Bounds on the magnetization curve of the spin-1 Heisenberg antiferromagnet on a bond-depleted body-centred cubic lattice, J = (1, 1, 1, 1)

Spins 1 sit on an infinite body-centred cubic lattice with 1/3 of its bonds removed. Its 3D cell has six sites (A, B1, B2, C1, C2, D), and D(1,1,0) is D shifted by (1,1,0) cells. Each cell's 16 bonds form four symmetry classes:
class 1, J₁ = 1: C1–D, C1–D(1,1,0), C2–D, C2–D(−1,1,0) (making sheets)
class 2, J₂ = 1: B1–C1, B1–C1(−1,1,0), B2–C2(−1,0,−1), B2–C2(0,1,−1) (making chains)
class 3, J₃ = 1: A–B1, A–B1(−1,1,0), A–B2, A–B2(1,1,0) (making sheets)
class 4, J₄ = 1: A–B1(−1,0,0), A–B1(0,1,0), A–B2(1,0,0), A–B2(0,1,0) (making sheets)
H = Σ J Sᵢ·Sⱼ − h Σ Sᶻᵢ counts each bond once, with ħ = 1. Bound the ground-state energy per site e at every h ≥ 0, and the field h* at which all spins become polarized.

Decimal bounds and ranges are rounded outwards (lower ends down, upper ends up). Gaps and the trial energy's size come from the rounded bounds.

Let c₁, c₂, c₃, c₄ be the mean of ⟨S·S⟩ over each class, and m that of ⟨Sᶻ⟩, which by site letter is m = (1/6)m(A) + (1/3)m(B) + (1/3)m(C) + (1/6)m(D). Then e = (2/3)c₁ + (2/3)c₂ + (2/3)c₃ + (2/3)c₄ − hm. A piece with total spin T has Tᶻ ≤ T, so any rising line under its levels, plotted against T, is an operator inequality in Tᶻ. Averaged over the piece's symmetry copies, it holds for these means in any state. S₁, S₂, … are a piece's spins as listed, and a sum of spins shares its letter with its quantum number.

The bond C1–D has levels −2, −1, 1 at T = 0, 1, 2, so c₁ ≥ max[−2, m(C) + m(D) − 2, 2m(C) + 2m(D) − 3].
The bond B1–C1 likewise gives c₂ ≥ max[−2, m(B) + m(C) − 2, 2m(B) + 2m(C) − 3].
The bond A–B1 likewise gives c₃ ≥ max[−2, m(A) + m(B) − 2, 2m(A) + 2m(B) − 3].
The bond A–B1(−1,0,0) likewise gives c₄ ≥ max[−2, m(A) + m(B) − 2, 2m(A) + 2m(B) − 3].
(a) On the complete bipartite graph of 2 + 4 sites {A, A(1,0,0), B1, B1(0,1,0), B2(1,0,0), B2(1,1,0)}, K = S₁+S₂, L = S₃+S₄+S₅+S₆ and T = K+L give K·L = (1/2)T(T+1) − (1/2)L(L+1) − (1/2)K(K+1). Its lowest level for each T is −6, −8, −10, −7, −3, 2, 8 at T = 0, 1, 2, 3, 4, 5, 6, and Tᶻ averages to 2m(A) + 4m(B). So
  4c₃ + 4c₄ ≥ max[−10, 6m(A) + 12m(B) − 16, 8m(A) + 16m(B) − 19, 10m(A) + 20m(B) − 23, 12m(A) + 24m(B) − 28].
(b) On the two-arm star {B1, C1, C1(−1,1,0)}, K = S₂+S₃ and T = S₁+K give S₁·K = (1/2)T(T+1) − (1/2)K(K+1) − 1. Its lowest level for each T is −2, −3, −1, 2 at T = 0, 1, 2, 3, and Tᶻ averages to m(B) + 2m(C). So
  2c₂ ≥ max[−3, 2m(B) + 4m(C) − 5, 3m(B) + 6m(C) − 7].
(c) On the four-arm star {D, C1, C2, C1(−1,−1,0), C2(1,−1,0)}, K = S₂+S₃+S₄+S₅ and T = S₁+K give S₁·K = (1/2)T(T+1) − (1/2)K(K+1) − 1. Its lowest level for each T is −2, −3, −4, −5, −1, 4 at T = 0, 1, 2, 3, 4, 5, and Tᶻ averages to 4m(C) + m(D). So
  4c₁ ≥ max[−5, 16m(C) + 4m(D) − 17, 20m(C) + 5m(D) − 21].
(d) On the six-arm star {B1, A, C1, A(1,0,0), A(0,−1,0), A(1,−1,0), C1(−1,1,0)}, K = S₂+…+S₇ and T = S₁+K give S₁·K = (1/2)T(T+1) − (1/2)K(K+1) − 1. Its lowest level for each T is −2, −3, −4, −5, −6, −7, −1, 6 at T = 0, 1, 2, 3, 4, 5, 6, 7, and Tᶻ averages to 4m(A) + m(B) + 2m(C). So
  2c₂ + 2c₃ + 2c₄ ≥ max[−7, 24m(A) + 6m(B) + 12m(C) − 37, 28m(A) + 7m(B) + 14m(C) − 43].

Minimizing e under these, with c₁ ≤ 1, c₂ ≤ 1, c₃ ≤ 1, c₄ ≤ 1, |m(A)| ≤ 1, |m(B)| ≤ 1, |m(C)| ≤ 1 and |m(D)| ≤ 1, gives a broken line:
h | optimal c₁, c₂, c₃, c₄ | optimal m(A), m(B), m(C), m(D) | e ≥
0 to 4 | −5/4, −17/14, −8/7, −8/7 | 4/7, 2/7, 1/2, 1/4 | −19/6 − (67/168)h
4 to 7 | −1, −17/14, −8/7, −8/7 | 4/7, 2/7, 1/2, 1/2 | −3 − (37/84)h
7 to 8 | −1, −7/6, −1, −1 | 2/3, 1/3, 1/2, 1/2 | −25/9 − (17/36)h
8 to 28/3 | 2/3, −1/2, −1, −1 | 2/3, 1/3, 5/6, 1 | −11/9 − (2/3)h
28/3 to 10 | 9/16, −1/2, −7/8, −7/8 | 5/8, 7/16, 25/32, 1 | −9/8 − (65/96)h
10 to 11 | 1, 5/32, −7/8, −7/8 | 5/8, 7/16, 1, 1 | −19/48 − (3/4)h
11 to 49/4 | 1, 17/32, −3/8, −3/8 | 5/8, 11/16, 1, 1 | 25/48 − (5/6)h
49/4 to 27/2 | 1, 13/16, 1/4, 1/4 | 3/4, 7/8, 1, 1 | 37/24 − (11/12)h
above 27/2 | 1, 1, 1, 1 | 1, 1, 1, 1 | 8/3 − h
As e is concave in h, and its slope is at least −1, only the corners need proof, each by a positive combination of the inequalities. For example:
  h = 0: e = (2/3)c₁ + (2/3)(c₂ + c₃ + c₄) ≥ −5/6 − 7/3 = −19/6
  h = 28/3: e = (2/9)(−m(D)) + (2/3)(c₁ − 2m(C) − 2m(D)) + (2/9)(c₃ − 2m(A) − 2m(B)) + (2/9)(c₄ − 2m(A) − 2m(B)) + (2/9)(2c₃ + 2c₄ − 3m(A) − 6m(B)) + (2/9)(c₂ − m(B) − 2m(C)) + (2/9)(2c₂ − 3m(B) − 6m(C)) ≥ −2/9 − 2 − 2/3 − 2/3 − 16/9 − 5/9 − 14/9 = −67/9
  h = 27/2: e = (7/6)(−m(C)) + (11/12)(−m(D)) + (2/3)(c₁ − 2m(C) − 2m(D)) + (1/4)(c₃ − 2m(A) − 2m(B)) + (1/4)(c₄ − 2m(A) − 2m(B)) + (5/12)(c₃ + c₄ − 3m(A) − 6m(B)) + (1/3)(2c₂ − 3m(B) − 6m(C)) ≥ −7/6 − 11/12 − 2 − 3/4 − 3/4 − 35/12 − 7/3 = −65/6

Trial states give upper bounds. In the cone state the spins have azimuth 0° at A, 180° at B1, 180° at B2, 0° at C1, 0° at C2, 180° at D in every cell, and one polar angle θ. So e ≤ −(8/3) sin²θ + (8/3) cos²θ − h cos θ, which is least at cos θ = (3/32)h, up to 1.
State 1 has A, C1 and C2 down and the rest up: c₁ = −1, c₂ = −1, c₃ = −1, c₄ = −1 and m = 0, so e ≤ −8/3.
State 2 has all spins up: c₁ = 1, c₂ = 1, c₃ = 1, c₄ = 1 and m = 1, so e ≤ 8/3 − h.

The pieces are added one at a time below. Gaps are relative to 2.666, the size of the trial energy at h = 0. The last column is what the inequalities allow once e is at most the trial energy, before that is rounded.
h | e ≥ from bonds | with (a) | with (b) | with (c) | with (d) | e ≤ | gap | m over its saturated value
0 | −5.334 | −4.334 | −4.000 | −3.500 | −3.167 | −2.666 (state 1) | 19% | ≤ 0.49
2 | −5.334 | −4.584 | −4.417 | −4.167 | −3.965 | −2.854 (cone) | 42% | ≤ 0.62
4 | −5.334 | −4.834 | −4.834 | −4.834 | −4.762 | −3.416 (cone) | 50% | 0.06 to 0.75
6 | −6.000 | −5.750 | −5.667 | −5.667 | −5.643 | −4.354 (cone) | 48% | 0.19 to 0.86
8 | −6.667 | −6.667 | −6.556 | −6.556 | −6.556 | −5.666 (cone) | 33% | 0.31 to 0.94
10 | −8.334 | −8.112 | −7.896 | −7.896 | −7.896 | −7.354 (cone) | 20% | 0.43 to 1.00
12 | −10.000 | −9.584 | −9.480 | −9.480 | −9.480 | −9.333 (state 2) | 5.5% | 0.71 to 1.00

Above h = 27/2 the lower bound equals the polarized state's energy, so h* ≤ 27/2. The cone is lower than that state up to h = 32/3. Small tilts εu, with u = 8, −5, −5, 1, −1, 0 on A, B1, B2, C1, C2, D and reversed with each step along the third axis, do better. As Σ(uᵢ − uⱼ)² is 4, 144, 676 and 676 by class, they change a cell's energy by ε²/2 times hΣSᵢuᵢ² − ΣJSᵢSⱼ(uᵢ − uⱼ)² = 116h − 1500, which is negative for h < 375/29. So 12.931 ≤ h* ≤ 13.500.